Lattice gas on the breathing pyrochlore lattice, with V₁, V₂, V₃ and W

The infinite breathing pyrochlore lattice has sites (0,0,0), (2,2,0), (2,0,2), (0,2,2), repeated with periods (5,5,0), (5,0,5) and (0,5,5), with metric R² = x² + y² + z². Each site has an occupation n = 0 or 1, and H = Σ V nᵢnⱼ + Σ W nᵢnⱼnₖ, counting each pair once, with couplings labelled by symmetry class. W acts on every image of the equilateral triangle (0,0,0), (2,2,0), (2,0,2) (1 per site).

class | R² | example | pairs per site
1 | 8 | (0,0,0) to (2,2,0) | 3/2
2 | 18 | (−3,−3,0) to (0,0,0) | 3/2
3 | 38 | (0,0,0) to (5,−3,2) | 6

Bound the least energy per site E₀ at each density θ from 0 to 1/2, for (V₁, V₂, V₃, W) = (10, −1, 2, 4).

With spatial averages θ = ⟨n⟩, P = ⟨nᵢnⱼ⟩ and T = ⟨nᵢnⱼnₖ⟩, the energy per site is E = (3/2)V₁P₁ + (3/2)V₂P₂ + 6V₃P₃ + WT. An inequality that holds in every state of a small cluster can be averaged over all the cluster's symmetry images. That makes it a linear constraint on these moments in any configuration, periodic or not. Below, a, b, c, … are the values on a cluster's sites, in order, and brackets give the classes of their pairs. Coexisting domains of two structures attain the chord between their points (θ, E). Kanamori's method proves a chord to be E₀ by writing E minus the chord as a sum of nonnegative terms.

For (10, −1, 2, 4), E = 15P₁ − (3/2)P₂ + 12P₃ + 4T. A search of periodic cells suggests these structures, with moments (θ, P₁, P₂, P₃, T):
I: the empty lattice; (0, 0, 0, 0, 0); E = 0
II: particles only at (0,−3,−3), (−3,0,−3), (−3,−3,0), (0,0,0), with periods (10,0,0), (0,10,0), (0,0,10) (16-site cell, space group P-43m); (1/4, 0, 1/4, 0, 0); E = −3/8
III: particles only at (0,2,−8), (−3,2,−5), (0,5,−5), (−3,−3,0), (0,0,0), (2,2,0), (5,5,0), (0,−3,7), (−3,0,7), (5,2,7), (2,5,7), (2,0,12), with periods (10,0,0), (0,10,0), (5,5,20) (32-site cell, space group I-42m); (3/8, 1/12, 5/24, 1/24, 0); E = 23/16
IV: particles only where y ≡ 0, 7 mod 10 (8-site cell, space group P-4m2); (1/2, 1/6, 1/2, 1/6, 0); E = 15/4

On the pair a (−3,−3,0), b (0,0,0) [in class 2], L₁ = ⟨a(1−b)⟩ = θ − P₂ ≥ 0.
Chord I–II is exact, as E + (3/2)θ = (3/2)L₁ + 15P₁ + 12P₃ + 4T ≥ 0.
On the regular tetrahedron a (0,0,0), b (2,2,0), c (2,0,2), d (0,2,2) [all pairs in class 1], the integer N = a+b+c+d has ⟨N⟩ = 4θ and ⟨N²⟩ = 4θ + 12P₁, so (N−1)(N−2) ≥ 0 gives L₂ = 1 − 4θ + 6P₁ ≥ 0.
On a (0,−3,−3), b (−5,2,−3), c (0,0,0), d (2,2,0), e (2,0,2), f (−3,5,2), add these lines, whose means follow the arrows:
  −(c + d + e + f) → −4θ
  cd + ce + de → 3P₁
  ad + ae + bc + bf + cf + df → 6P₃
  ef − ab → 0, in a further class 4′, with R² = 50
  −cde → −T
Over 2⁶ states the least sum is −1, so L₃ = 1 − 4θ + 3P₁ + 6P₃ − T ≥ 0.
On the tetrahedron a (0,0,0), b (5,5,0), c (2,0,2), d (−3,2,5) [ac in class 1; ad, bc, cd in 3; ab in 4′; bd in a further class 8, with R² = 98], N = a+b+c+d has ⟨N⟩ = 4θ and ⟨N²⟩ = 4θ + 2P₁ + 6P₃ + 2P₄′ + 2P₈, so (N−1)(N−2) ≥ 0 gives 1 − 4θ + P₁ + 3P₃ + P₄′ + P₈ ≥ 0. On a (5,0,−5), b (0,−3,−3), c (−3,−3,0), d (2,2,0) [bc in 2; ab, ad, bd in 3; cd in 4′; ac in 8], N = a+b−c+d has ⟨N⟩ = 2θ and ⟨N²⟩ = 4θ − 2P₂ + 6P₃ − 2P₄′ − 2P₈, so N(N−1) ≥ 0 gives θ − P₂ + 3P₃ − P₄′ − P₈ ≥ 0. Adding these two cancels P₄′ and P₈ and leaves L₄ = 1 − 3θ + P₁ − P₂ + 6P₃ ≥ 0.
Chord II–III is exact, as E − ((29/2)θ − 4) = 2L₂ + (1/2)L₃ + (3/2)L₄ + (9/2)T ≥ 0.
On (−5,2,−3), (0,0,0), (−3,5,2) [all pairs in class 3], (a+b+c−1)(a+b+c−2) ≥ 0 gives L₅ = 1 − 3θ + 3P₃ ≥ 0.
On a cluster of 16 sites, optimized weights (not listed), checked on all 2¹⁶ states, give L₆ = 3 − 9θ + 4P₁ − 2P₂ + 11P₃ − T ≥ 0.
Chord III–IV is exact, as E − ((37/2)θ − 11/2) = 2L₂ + (5/4)L₅ + (3/4)L₆ + (19/4)T ≥ 0.

So at chemical potential μ the ground state has θ = 1/4 for −3/2 < μ < 29/2 and θ = 3/8 for 29/2 < μ < 37/2. A linear program at fixed θ also bounds E₀, starting from the range that the one-site moment leaves each term alone (Fréchet's inequalities). The table gives its bound at the θ of II, III and IV as larger clusters are admitted, and the worst gap there, relative to the 25/8 by which IV beats a random arrangement with the same θ, which has E = 55/8.

θ | 1/4 | 3/8 | 1/2 | gap
each term alone (Fréchet) | −3/8 | −9/16 | −3/4 | 144%
plus L on ≤ 3 sites | −3/8 | −1/16 | 5/4 | 80%
plus L on ≤ 4 sites | −3/8 | 23/16 | 15/4 | 0
plus L on ≤ 6 sites | −3/8 | 23/16 | 15/4 | 0
plus L on ≤ 16 sites | −3/8 | 23/16 | 15/4 | 0

The searches whose results were kept took 1 s.